At which order in the interaction does each density-matrix bound fail? Germane (GeH₄) with Ge–H at 2.2 Å, (8e, 8o)

The model geometry is Td, with these bond lengths in Å: each Ge–H 1.53. From there Ge–H1, Ge–H2, Ge–H3 and Ge–H4 are set to 2.2 Å, the pieces moving rigidly. H is the Coulomb Hamiltonian of 8 electrons in the 8 active orbitals of a ¹A₁ CASSCF/cc-pVDZ solution, with 14 inner orbitals (7 a₁, 1 a₂, 3 b₁, 3 b₂) kept full. The orbitals listed are the canonical Hartree–Fock orbitals of this H. This finite model is defined by its integrals in double precision, and its lower bounds say nothing about the continuum.

Orbitals (C2v labels; main atomic weights):
1 (a₁): σ(Ge–H); Ge 4s 75%, H 1s 25%
2 (a₁): σ(Ge–H); H 1s 61%, Ge 4p 38%
3 (b₁): σ(Ge–H1, Ge–H2); H1/H2 1s 61%, Ge 4p 38%
4 (b₂): σ(Ge–H3, Ge–H4); H3/H4 1s 61%, Ge 4p 38%
5 (a₁): σ*(Ge–H); H 1s 75%, Ge 4s 25%
6 (a₁): σ*(Ge–H); Ge 4p 59%, H 1s 39%
7 (b₁): σ*(Ge–H1, Ge–H2); Ge 4p 59%, H1/H2 1s 39%
8 (b₂): σ*(Ge–H3, Ge–H4); Ge 4p 59%, H3/H4 1s 39%

The determinant Φ with occupations |22220000⟩ lies at −2077.3654 hartree. E is H's lowest singlet eigenvalue, in millihartree (mEh) from there, and −E will be called the correlation energy. Now let F be Φ's Fock operator and H(λ) = F + λ(H − F), with integrals again in double precision. E(λ) is its lowest singlet eigenvalue minus ⟨Φ|H(λ)|Φ⟩. How do the lower bounds on E(λ)/λ² depend on λ?

Energy bounds are rounded outwards (lower ones down, upper ones up). The gaps and percentages that follow come from the printed numbers.

⟨H⟩ is linear in the one- and two-electron density matrices (the moments), so its minimum under conditions that every state obeys is a lower bound, here certified in interval arithmetic. The minimizing moments are called the optimum. With annihilators a, occupations n = a†a and their total N, ⟨B†B⟩ ≥ 0 for any linear combination B of monomials aa (D), a†a† (Q) or a†a (G). For aaa (T1) or a†aa (T2), the three-electron terms cancel in ⟨B†B + BB†⟩ ≥ 0. The moments are spin-invariant, and obey the sum rules ⟨X(N − 8)⟩ = ⟨XS_z⟩ = 0 for X = 1 or a†a.

The orbital energies are −632, −387, −387, −387, 12, 200, 200, 200 mEh. As λ → 0, E/λ² tends to the MP2 energy. In it, moving electrons i,j → a,b gives −c(x² + y² − xy)/Δ, with the repulsion integrals x = (i,a|j,b) and y = (i,b|j,a), the rise Δ in orbital energies, and c = 1, 2 or 4 orderings of the indices. The largest terms are:
2,3 → 5,7: (2,5|3,7) = 39 and (2,7|3,5) = 39, so −4×(39² + 39² − 39×39)/986 = −6.2
2,4 → 5,8: (2,5|4,8) = −39 and (2,8|4,5) = −39, so −4×(39² + 39² − 39×39)/986 = −6.2
3,3 → 7,7: (3,7|3,7) = 77, so −77²/1174 = −5.1
4,4 → 8,8: (4,8|4,8) = 77, so −77²/1174 = −5.1
2,3 → 6,7: (2,6|3,7) = −41 and (2,7|3,6) = −31, so −4×(41² + 31² − 41×31)/1174 = −4.7
2,4 → 6,8: (2,6|4,8) = −41 and (2,8|4,6) = −31, so −4×(41² + 31² − 41×31)/1174 = −4.7
2,2 → 5,5: (2,5|2,5) = 60, so −60²/798 = −4.5
From unrounded integrals, all terms add up to −76.34 (uncertified).

Bounds on E/λ², from above by the numerically exact full-CI state Ψ, with each gap as a share of that correlation energy. Pauli caps each spin orbital at one electron, and – was not solved. At λ = 2, the lowest state is no longer one that resembles Φ.
λ | weight of Φ | upper | D+Pauli | DQ | DG | DQG | DQG+T1 | DQG+T1+T2
1/32 | 0.99993 | −77.42 | −29529 (38041%) | −274.4 (254%) | −90.88 (17%) | −88.26 (14%) | −79.76 (3.0%) | –
1/16 | 0.99970 | −78.53 | −15106 (19136%) | −274.1 (249%) | −92.21 (17%) | −89.54 (14%) | −80.86 (3.0%) | –
1/8 | 0.9987 | −80.8731 | −7884 (9649%) | −273.8 (239%) | −95.01 (17%) | −92.25 (14%) | −83.19 (2.9%) | −80.8750 (0.0023%)
1/4 | 0.9943 | −86.0133 | −4254 (4846%) | −273.6 (218%) | −101.22 (18%) | −98.23 (14%) | −88.37 (2.7%) | −86.0228 (0.011%)
1/2 | 0.9699 | −98.6377 | −2410 (2343%) | −276.3 (180%) | −116.61 (18%) | −112.98 (15%) | −101.42 (2.8%) | −98.6977 (0.061%)
1 | 0.781 | −138.569 | −1471 (962%) | −332.0 (140%) | −165.7 (20%) | −159.9 (15%) | −144.25 (4.1%) | −139.294 (0.52%)
2 | 0.005 | −304.458 | −1042 (242%) | −761 (150%) | −327.6 (7.6%) | −321.41 (5.6%) | −306.78 (0.76%) | −305.113 (0.22%)
−1/2 | 0.9881 | −62.5961 | −4517 (7116%) | −306 (389%) | −73.38 (17%) | −71.31 (14%) | −65.30 (4.3%) | −62.6156 (0.031%)
−1 | 0.966 | −53.3228 | −2726 (5012%) | −1408 (2541%) | −62.69 (18%) | −60.97 (14%) | −56.41 (5.8%) | −53.3896 (0.13%)
seconds at λ = 1 | – | – | 0.07 | 0.09 | 0.1 | 0.1 | 0.3 | 1.9

If a gap in E goes as λᵖ, then doubling λ multiplies the gap in E/λ² by 2ᵖ⁻².
conditions | λ | p
D+Pauli | 1/32 to 1/16 | 2 + log₂(15027.47/29451.58) = 1.0
DQ | 1/32 to 1/16 | 2 + log₂(195.57/196.98) = 2.0
DG | 1/32 to 1/16 | 2 + log₂(13.68/13.46) = 2.0
DQG | 1/32 to 1/16 | 2 + log₂(11.01/10.84) = 2.0
DQG+T1 | 1/32 to 1/16 | 2 + log₂(2.33/2.34) = 2.0
DQG+T1+T2 | 1/8 to 1/4 | 2 + log₂(0.0095/0.0019) = 4.3
To judge by these couplings: D+Pauli fails already at first order; DQ, DG, DQG and DQG+T1 get the second-order (MP2) term wrong; DQG+T1+T2 has an error that falls much faster than λ².

An eigenvalue is the least value of a condition's mean square over B with coefficients of norm 1. These are uncertified, like the moments below (– if above −10⁻⁵).
λ | 1/8 | 1/4 | 1/2 | 1 | 2 | −1/2 | −1
G at the DQ optimum | −0.033 | −0.12 | −0.41 | −2.0 | −3.0 | −0.34 | −3.0
T1 at the DQG optimum | −0.00014 | −0.00064 | −0.0034 | −0.024 | −0.22 | −0.0014 | −0.0044
T2 at the DQG optimum | −0.00021 | −0.00097 | −0.0051 | −0.035 | −0.31 | −0.0022 | −0.0068

At λ = 1/4, the DQ optimum violates G, for example on orbitals 1, 2 [σ(Ge–H)]. Take B₁ = a†₁↑a₂↑ and B₂ = a†₂↓a₁↓.
rounded mean of | Ψ | DQ
B₁†B₁ = (1−n₁↑)n₂↑ = n₂↑ − n₁↑n₂↑ | 0.0006 | 0.0000
B₂†B₂ = n₁↓(1−n₂↓) = n₁↓ − n₁↓n₂↓ | 0.0017 | 0.0000
B₁†B₂ = a†₂↑a₁↑a†₂↓a₁↓ = a†₂↑a†₂↓a₁↓a₁↑ | 0.0004 | 0.0039
In the last column B₁ has a mean square of about zero, which by Cauchy–Schwarz leaves no room for such a cross term. For B = B₁ − B₂, ⟨B†B⟩ = 0.0000 + 0.0000 − 2×0.0039 = −0.0078, against 0.0015 in Ψ.

At λ = 1/4, the DQG optimum violates T1, for example on orbitals 3 [σ(Ge–H1, Ge–H2)], 5, 6 [σ*(Ge–H)] and 7 [σ*(Ge–H1, Ge–H2)]. Take B₁ = a₇↑a₆↑a₃↑ and B₂ = a₇↑a₅↑a₃↑ (braces are anticommutators).
rounded mean of | Ψ | DQG
{B₁†, B₁} = n₃↑n₆↑n₇↑ + (1−n₃↑)(1−n₆↑)(1−n₇↑) = 1 − n₃↑ − n₆↑ − n₇↑ + n₃↑n₆↑ + n₃↑n₇↑ + n₆↑n₇↑ | 0.00076 | 0.00063
{B₂†, B₂} = n₃↑n₅↑n₇↑ + (1−n₃↑)(1−n₅↑)(1−n₇↑) | 0.00025 | 0.00015
{B₁†, B₂} = [n₃↑n₇↑ − (1−n₃↑)(1−n₇↑)]a†₆↑a₅↑ = −(1 − n₃↑ − n₇↑)a†₆↑a₅↑ | 0.00043 | 0.00043
In the last column the cross term's size exceeds the Cauchy–Schwarz limit √(0.00063×0.00015) = 0.00031. For B = B₁ − 2B₂, ⟨B†B + BB†⟩ = 0.00063 + 4×0.00015 − 4×0.00043 = −0.00049, against 0.00004 in Ψ.

At λ = 1/4, the DQG optimum violates T2, for example on orbitals 1 [σ(Ge–H)] and 5 [σ*(Ge–H)]. For B = a†₁↓a₅↑a₁↑, {B†, B} = n₁↑(1−n₁↓)n₅↑ + (1−n₁↑)n₁↓(1−n₅↑) = n₁↓ − n₁↑n₁↓ + n₁↑n₅↑ − n₁↓n₅↑ has the mean 0.0002 in Ψ, but −0.0002 in that optimum.

At λ = 2, the DQ optimum violates G, for example on orbitals 1 [σ(Ge–H)] and 5 [σ*(Ge–H)]. For B = a†₁↑a₅↑, B†B = (1−n₁↑)n₅↑ = n₅↑ − n₁↑n₅↑ has the mean 0.383 in Ψ, but −1.000 in that optimum.

At λ = −1, the DG optimum violates Q, for example on orbitals 3 [σ(Ge–H1, Ge–H2)], 4 [σ(Ge–H3, Ge–H4)] and 5 [σ*(Ge–H)]. Take B₁ = a†₅↑a†₅↓, B₂ = a†₃↑a†₃↓ and B₃ = a†₄↑a†₄↓.
rounded mean of | Ψ | DG
B₁†B₁ = (1−n₅↑)(1−n₅↓) = 1 − n₅↑ − n₅↓ + n₅↑n₅↓ | 0.9791 | 0.9812
B₂†B₂ = (1−n₃↑)(1−n₃↓) = 1 − n₃↑ − n₃↓ + n₃↑n₃↓ | 0.0067 | 0.0056
B₃†B₃ = (1−n₄↑)(1−n₄↓) = 1 − n₄↑ − n₄↓ + n₄↑n₄↓ | 0.0067 | 0.0056
B₁†B₂ = a₅↓a₅↑a†₃↑a†₃↓ = a†₃↑a†₃↓a₅↓a₅↑ | 0.0500 | 0.0455
B₁†B₃ = a₅↓a₅↑a†₄↑a†₄↓ = a†₄↑a†₄↓a₅↓a₅↑ | 0.0500 | 0.0455
B₂†B₃ = a₃↓a₃↑a†₄↑a†₄↓ = a†₄↑a†₄↓a₃↓a₃↑ | 0.0026 | −0.0046
For B = B₁ − 7B₂ − 7B₃, the last column gives ⟨B†B⟩ = 0.9812 + 49×0.0056 + 49×0.0056 − 14×0.0455 − 14×0.0455 − 98×0.0046 = −0.1948, against 0.4905 in Ψ.

The DQ gap is 7.1 times the DG gap with repulsion (λ = 1), and 145 times it with attraction (λ = −1).